Positive operators on three qubits: is AB + BA ≥ 0?

X, Y, Z are Pauli matrices, and a string is a product of them. Show that A and B are nonnegative, and decide whether AB + BA ≥ 0, as it would be for numbers.
  (a) A = 5 − 3X₁ − Z₂ + Z₂X₃; B = 6 − 3Z₂ + Z₂X₃ − 2Z₂Z₃
  (b) A = 6 − X₁ + Z₂ − 4Z₂X₃; B = 8 − 4Z₂ − Z₂X₃ − 2Z₂Z₃
  (c) A = 9 − 2X₁ − 4Z₂ + 3Z₂X₃; B = 8 + 3Z₂ − 4Z₂X₃ − Z₂Z₃
  (d) A = 6 + 2X₁ + 3Z₂ + Z₂X₃; B = 8 + 3Z₂ − 2Z₂X₃ − 4Z₂Z₃

Bounds are rounded outwards (lower ones down, upper ones up).

(a) A sum Σ aP of mutually anticommuting strings squares to Σ a², so it is at least −√(Σ a²). Splitting the terms into such groups,
  −3X₁ − Z₂ + Z₂X₃ ≥ −5 (term by term)
and A ≥ 0. Likewise
  Z₂X₃ − 2Z₂Z₃ ≥ −√(1 + 4) = −√5
  −3Z₂ ≥ −3
and B ≥ 3 − √5 ≥ 0.76. If A and B commuted, that would settle it. But AB − BA = 4iY₃.

Anticommuting pairs drop out of the symmetric product: AB + BA = 68 + 18X₁Z₂ − 6X₁Z₂X₃ + 12X₁Z₂Z₃ − 36X₁ − 8X₃ + 4Z₃ − 42Z₂ + 22Z₂X₃ − 20Z₂Z₃. The question is whether M = AB + BA = 68 + 2H is nonnegative, where H = 9X₁Z₂ − 3X₁Z₂X₃ + 6X₁Z₂Z₃ − 18X₁ − 4X₃ + 2Z₃ − 21Z₂ + 11Z₂X₃ − 10Z₂Z₃.

Take these blocks side by side (unnormalized, with Z = 1 on ↑):
  |↑⟩ + |↓⟩ on site 1, with ⟨X₁⟩ = 1
  3|↑↑⟩ − 2|↑↓⟩ on sites 2 and 3, with ⟨Z₂⟩ = 1, ⟨X₃⟩ = ⟨Z₂X₃⟩ = −12/13, ⟨Z₃⟩ = ⟨Z₂Z₃⟩ = 5/13
A term's mean is the product of its parts' means in the blocks. This gives ⟨H⟩ = 9 − 3·(−12/13) + 6·(5/13) − 18 − 4·(−12/13) + 2·(5/13) − 21 + 11·(−12/13) − 10·(5/13) = −448/13 ≤ −34.4615. Then ⟨M⟩ = 68 + 2·(−448/13) = −12/13 ≤ −0.9230, so the inequality is false. M's least eigenvalue (uncertified) is about −0.944.

(b) Grouping the terms,
  −X₁ + Z₂ − 4Z₂X₃ ≥ −6 (term by term)
and A ≥ 0. Likewise
  −Z₂X₃ − 2Z₂Z₃ ≥ −√(1 + 4) = −√5
  −4Z₂ ≥ −4
and B ≥ 4 − √5 ≥ 1.76. But AB − BA = −16iY₃.

Now AB + BA = 96 + 8X₁Z₂ + 2X₁Z₂X₃ + 4X₁Z₂Z₃ − 16X₁ + 30X₃ − 4Z₃ − 32Z₂ − 76Z₂X₃ − 24Z₂Z₃. The question is whether M = AB + BA = 96 + 2H is nonnegative, where H = 4X₁Z₂ + X₁Z₂X₃ + 2X₁Z₂Z₃ − 8X₁ + 15X₃ − 2Z₃ − 16Z₂ − 38Z₂X₃ − 12Z₂Z₃.

Take these blocks side by side:
  |↑⟩ + |↓⟩ on site 1, with ⟨X₁⟩ = 1
  5|↓↑⟩ − 6|↓↓⟩ on sites 2 and 3, with ⟨Z₂⟩ = −1, ⟨X₃⟩ = −60/61, ⟨Z₃⟩ = −11/61, ⟨Z₂X₃⟩ = 60/61, ⟨Z₂Z₃⟩ = 11/61
This gives ⟨H⟩ = 4·(−1) + 60/61 + 2·(11/61) − 8 + 15·(−60/61) − 2·(−11/61) − 16·(−1) − 38·(60/61) − 12·(11/61) = −2964/61 ≤ −48.5901. Then ⟨M⟩ = 96 + 2·(−2964/61) = −72/61 ≤ −1.1803, so the inequality is false. M's least eigenvalue is about −1.224.

(c) Grouping the terms,
  −2X₁ − 4Z₂ + 3Z₂X₃ ≥ −9 (term by term)
and A ≥ 0. Likewise
  −4Z₂X₃ − Z₂Z₃ ≥ −√(16 + 1) = −√17
  3Z₂ ≥ −3
and B ≥ 5 − √17 ≥ 0.87. But AB − BA = 6iY₃.

Now AB + BA = 96 − 12X₁Z₂ + 16X₁Z₂X₃ + 4X₁Z₂Z₃ − 32X₁ + 50X₃ + 8Z₃ − 10Z₂ − 24Z₂X₃ − 18Z₂Z₃. The question is whether M = AB + BA = 96 + 2H is nonnegative, where H = −6X₁Z₂ + 8X₁Z₂X₃ + 2X₁Z₂Z₃ − 16X₁ + 25X₃ + 4Z₃ − 5Z₂ − 12Z₂X₃ − 9Z₂Z₃.

Take these blocks side by side:
  |↑⟩ + |↓⟩ on site 1, with ⟨X₁⟩ = 1
  6|↑↑⟩ − 5|↑↓⟩ on sites 2 and 3, with ⟨Z₂⟩ = 1, ⟨X₃⟩ = ⟨Z₂X₃⟩ = −60/61, ⟨Z₃⟩ = ⟨Z₂Z₃⟩ = 11/61
This gives ⟨H⟩ = −6 + 8·(−60/61) + 2·(11/61) − 16 + 25·(−60/61) + 4·(11/61) − 5 − 12·(−60/61) − 9·(11/61) = −2940/61 ≤ −48.1967. Then ⟨M⟩ = 96 + 2·(−2940/61) = −24/61 ≤ −0.3934, so the inequality is false. M's least eigenvalue is about −0.426.

(d) Grouping the terms,
  2X₁ + 3Z₂ + Z₂X₃ ≥ −6 (term by term)
and A ≥ 0. Likewise
  −2Z₂X₃ − 4Z₂Z₃ ≥ −√(4 + 16) = −2√5
  3Z₂ ≥ −3
and B ≥ 5 − 2√5 ≥ 0.52. But AB − BA = 8iY₃.

Now AB + BA = 110 + 12X₁Z₂ − 8X₁Z₂X₃ − 16X₁Z₂Z₃ + 32X₁ − 6X₃ − 24Z₃ + 84Z₂ − 8Z₂X₃ − 48Z₂Z₃. The question is whether M = AB + BA = 110 + 2H is nonnegative, where H = 6X₁Z₂ − 4X₁Z₂X₃ − 8X₁Z₂Z₃ + 16X₁ − 3X₃ − 12Z₃ + 42Z₂ − 4Z₂X₃ − 24Z₂Z₃.

Take these blocks side by side:
  |↑⟩ − |↓⟩ on site 1, with ⟨X₁⟩ = −1
  |↓↑⟩ + 3|↓↓⟩ on sites 2 and 3, with ⟨Z₂⟩ = −1, ⟨X₃⟩ = 3/5, ⟨Z₃⟩ = −4/5, ⟨Z₂X₃⟩ = −3/5, ⟨Z₂Z₃⟩ = 4/5
This gives ⟨H⟩ = 6·(−1)·(−1) − 4·(−1)·(−3/5) − 8·(−1)·(4/5) + 16·(−1) − 3·(3/5) − 12·(−4/5) + 42·(−1) − 4·(−3/5) − 24·(4/5) = −57. Then ⟨M⟩ = 110 + 2·(−57) = −4, so the inequality is false. M's least eigenvalue is about −4.000.